Weighted clusters for the spin-1/2 ring-exchange model on the frustrated bilayer square lattice, J = (0.6, 1, 0.8), K = 0.5

Spins 1/2 sit on the infinite frustrated bilayer square lattice. Its 2D cell has two sites (A1, A2), and A1(1,0) is A1 shifted by (1,0) cells. Each cell's nine bonds form three symmetry classes:
class 1, J₁ = 0.6: A1–A1(1,0), A1–A1(0,1), A2–A2(1,0), A2–A2(0,1) (in a layer, making separate nets)
class 2, J₂ = 1: A1–A2 (rungs, making dimers)
class 3, J₃ = 0.8: A1–A2(1,0), A1–A2(−1,0), A1–A2(0,1), A1–A2(0,−1) (diagonals between the layers, making separate nets)
H = Σ J Sᵢ·Sⱼ + K Σ R counts each bond once, with K = 0.5 and ħ = 1. Each cell has a term R on the rings A1–A1(0,1)–A2(−1,1)–A2(−1,0), A1–A1(0,1)–A2(1,1)–A2(1,0), A1–A1(1,0)–A2(1,−1)–A2(0,−1) and A1–A1(1,0)–A2(1,1)–A2(0,1). It is the cyclic permutation of the four spins plus its inverse. Bound the ground-state energy per site, e.

Bounds are rounded outwards (lower ones down, upper ones up). Gaps and percentages come from the printed numbers.

Let c₁, c₂, c₃ be the means of ⟨S·S⟩ over each class and r that of ⟨R⟩ over the rings. Then e = 1.2 c₁ + 0.5 c₂ + 1.6 c₃ + r. One bond has S·S = −3/4, 1/4 at total spin 0, 1, with levels −0.45, 0.15 in class 1; −0.75, 0.25 in class 2; −0.6, 0.2 in class 3. R lies between −2 and 2. Term by term, e ≥ −2 × 0.45 − (1/2) × 0.75 − 2 × 0.6 − 2 × 1 = −4.4750.

Any state bounds e from above. These repeat a unit along the given cell vectors, perhaps with commuting or disjoint gates on top, so that interval arithmetic can evaluate them on the infinite lattice.
optimized unit | repeated by | e ≤
four unentangled spins | (1,1) (1,−1) | −0.63 + 10⁻⁶
one 16-site cluster | (2,−2) (1,3) | −0.8125
one 16-site cluster joined by three 4-site gates | (2,−2) (1,3) | −0.8579

For Anderson's cluster bound, spread one cell's total couplings, 2.4 for c₁, 1 for c₂, 3.2 for c₃ and 2 for r, over the matching terms in a cluster, to make an operator W. Averaged over its symmetry copies, ⟨W⟩ = 2e in the ground state, so e ≥ λ/2 for its lowest eigenvalue λ. The weights can be tuned, and other terms added with weights that cancel over equivalent places, since neither changes that average. These are six of 43 clusters tried with tuned weights, each the best trade-off of bound and simplicity in its size range, except III, picked as a weaker contrast:
I, a class-1 square with three of its 20 neighbours: A1, A1(1,0), A1(1,1), A1(0,1), A2(0,1), A2, A2(1,1)
II, a class-1 square with four of its 20 neighbours: A1, A1(1,0), A1(1,1), A1(0,1), A2, A2(1,0), A2(0,1), A2(1,1)
III, a class-3 bond with six of its 14 neighbours: A1, A2(1,0), A2, A1(1,0), A1(0,1), A1(0,−1), A2(1,1), A2(1,−1)
IV, a square with seven of its 20 neighbours: A1, A1(1,0), A2(1,1), A2(0,1), A1(0,1), A1(1,1), A2, A2(1,0), A1(−1,0), A1(−1,1), A2(−1,0)
V, A1 with eight of its nine neighbours and four further sites: A1, A1(−1,0), A2, A2(−1,0), A1(1,0), A1(0,1), A1(0,−1), A2(0,1), A2(0,−1), A1(−1,1), A1(−1,−1), A2(−1,1), A2(−1,−1)
VI, a square with twelve of its 20 neighbours: A1, A1(1,0), A2(1,1), A2(0,1), A2, A1(0,1), A2(1,0), A1(1,1), A1(−1,0), A1(2,0), A2(−1,1), A2(2,1), A2(−1,0), A1(−1,1), A2(2,0), A1(2,1)

The table has certified lower bounds on e, with the number of free weights in brackets. The gap is from a row's best bound to the best trial state's energy, relative to 1.1079, that state's depth below the infinite-temperature energy 0.25.
cluster | sites | bonds by class | equal weights | tuned weights | added pair terms | added four-site terms | gap | seconds
I | 7 | 6+3+6 | −2.5548 | −2.0267 (5) | −2.0181 (8) | −2.0181 (39) | 105% | 0.2
II | 8 | 8+4+8 | −2.0181 | none free | none free | none free | 105% | 0.2
III | 8 | 6+2+8 | −2.4035 | −2.2320 (4) | none free | −2.0204 (10) | 105% | 0.3
IV | 11 | 12+5+12 | −1.7130 | −1.5297 (31) | −1.5172 (51) | not run | 60% | 2
V | 13 | 15+6+15 | −1.5305 | −1.4398 (22) | −1.3763 (40) | not run | 47% | 4
VI | 16 | 20+8+20 | −1.4402 | −1.3672 (10) | −1.3671 (12) | not run | 46% | 16
On VI, tuned weights close 13% of the gap from −1.4402 and added pair terms 0.017%.

Number the sites of VI from 1 to 16. Each row's terms share its weight evenly.
for | terms | equal weight | mean in a ground state of that W | tuned weight
c₁ | 1–2, 3–4, 5–7, 6–8 | 0.48 | −0.046 | 0.8
c₁ | 1–6, 2–8, 3–7, 4–5 | 0.48 | −0.029 | 1.1
c₁ | 1–9, 2–10, 3–12, 4–11, 5–13, 6–14, 7–15, 8–16 | 0.96 | 0.0003 | 0.7
c₁ | 9–14, 10–16, 11–13, 12–15 | 0.48 | −0.053 | −0.2
c₂ | 1–5, 2–7, 3–8, 4–6 | 0.5 | −0.072 | 1.1
c₂ | 9–13, 10–15, 11–14, 12–16 | 0.5 | −0.077 | −0.1
c₃ | 1–4, 2–3, 5–6, 7–8 | 0.64 | −0.080 | 1
c₃ | 1–7, 2–5, 3–6, 4–8 | 0.64 | −0.076 | 1.1
c₃ | 1–13, 2–15, 3–16, 4–14, 5–9, 6–11, 7–10, 8–12 | 1.28 | −0.052 | 1.2
c₃ | 9–11, 10–12, 13–14, 15–16 | 0.64 | −0.131 | −0.1
r | 1–2–3–4, 6–8–7–5 | 1/3 | −0.788 | 0.5
r | 1–6–3–7, 2–8–4–5 | 1/3 | −0.701 | 0.5
r | 2–10–12–3, 8–16–15–7, 9–1–4–11, 14–6–5–13 | 2/3 | −1.517 | 0.5
r | 1–6–11–13, 2–8–12–15, 9–14–4–5, 10–16–3–7 | 2/3 | −1.480 | 0.5
Equal weights let r be −1.517 on 2–10–12–3 but −0.701 on the equivalent 1–6–3–7. Tuning gives these two terms the weights 0.13 and 0.25, and both means become −1.096 in a mixture of the tuned W's lowest states. For total Sᶻ = 0, 1, 2, 3, 4, W's lowest levels are −2.7355, −2.7061, −2.7007, −2.5627, −2.3085, and no other sector goes below the least of them. With these rounded weights, interval Cholesky factorization proves W ≥ −2.7355, so e ≥ −1.3678. The table's −1.3672 comes from a separate certificate, with the weights tuned to seven decimals.

The best lower bound is the table's entry for VI with added pair terms, whose certificate isn't printed. So −1.3671 ≤ e ≤ −0.8579, which is 0.2279 to 0.7371 below the unentangled state's −0.63. Diagonalizing 20 sites with periods (3,−1) (1,3) gives an uncertified −1.0574.
uncertified mean | optimum of cluster VI | best trial state | difference × coefficient in e
c₁ | −0.0611 | −0.0124 | 0.0584
c₂ | −0.0971 | −0.2545 | −0.0787
c₃ | −0.0930 | −0.0567 | 0.0581
r | −1.0965 | −0.6250 | 0.4715
The last column adds up to 0.5093, which differs from cluster VI's gap of 0.5092 owing to rounding.

Retuning cluster V, without added terms, at other values of K gives these bounds, beside its uncertified means:
K | e ≥ | c₁ | c₂ | c₃ | r
−0.1 | −0.8342 | −0.28 | 0.19 | −0.30 | 0.52
0.1 | −0.7926 | −0.28 | 0.20 | −0.31 | −0.27
0.3 | −1.0165 | −0.14 | −0.02 | −0.21 | −0.84
0.7 | −1.9195 | −0.08 | 0.06 | −0.10 | −1.21
0.9 | −2.4059 | −0.07 | 0.06 | −0.09 | −1.22
1.3 | −3.3842 | −0.07 | 0.05 | −0.09 | −1.23
Used as a trial state at another K, the original ground state has energy e + (2r)(K − 0.5), which can't be below that row's bound. Since e ≤ −0.8579, K = 1.3 gives r ≥ (−3.3842 + 0.8579)/1.6 ≥ −1.579 and K = 0.1 gives r ≤ (−0.7926 + 0.8579)/(−0.8) ≤ −0.081.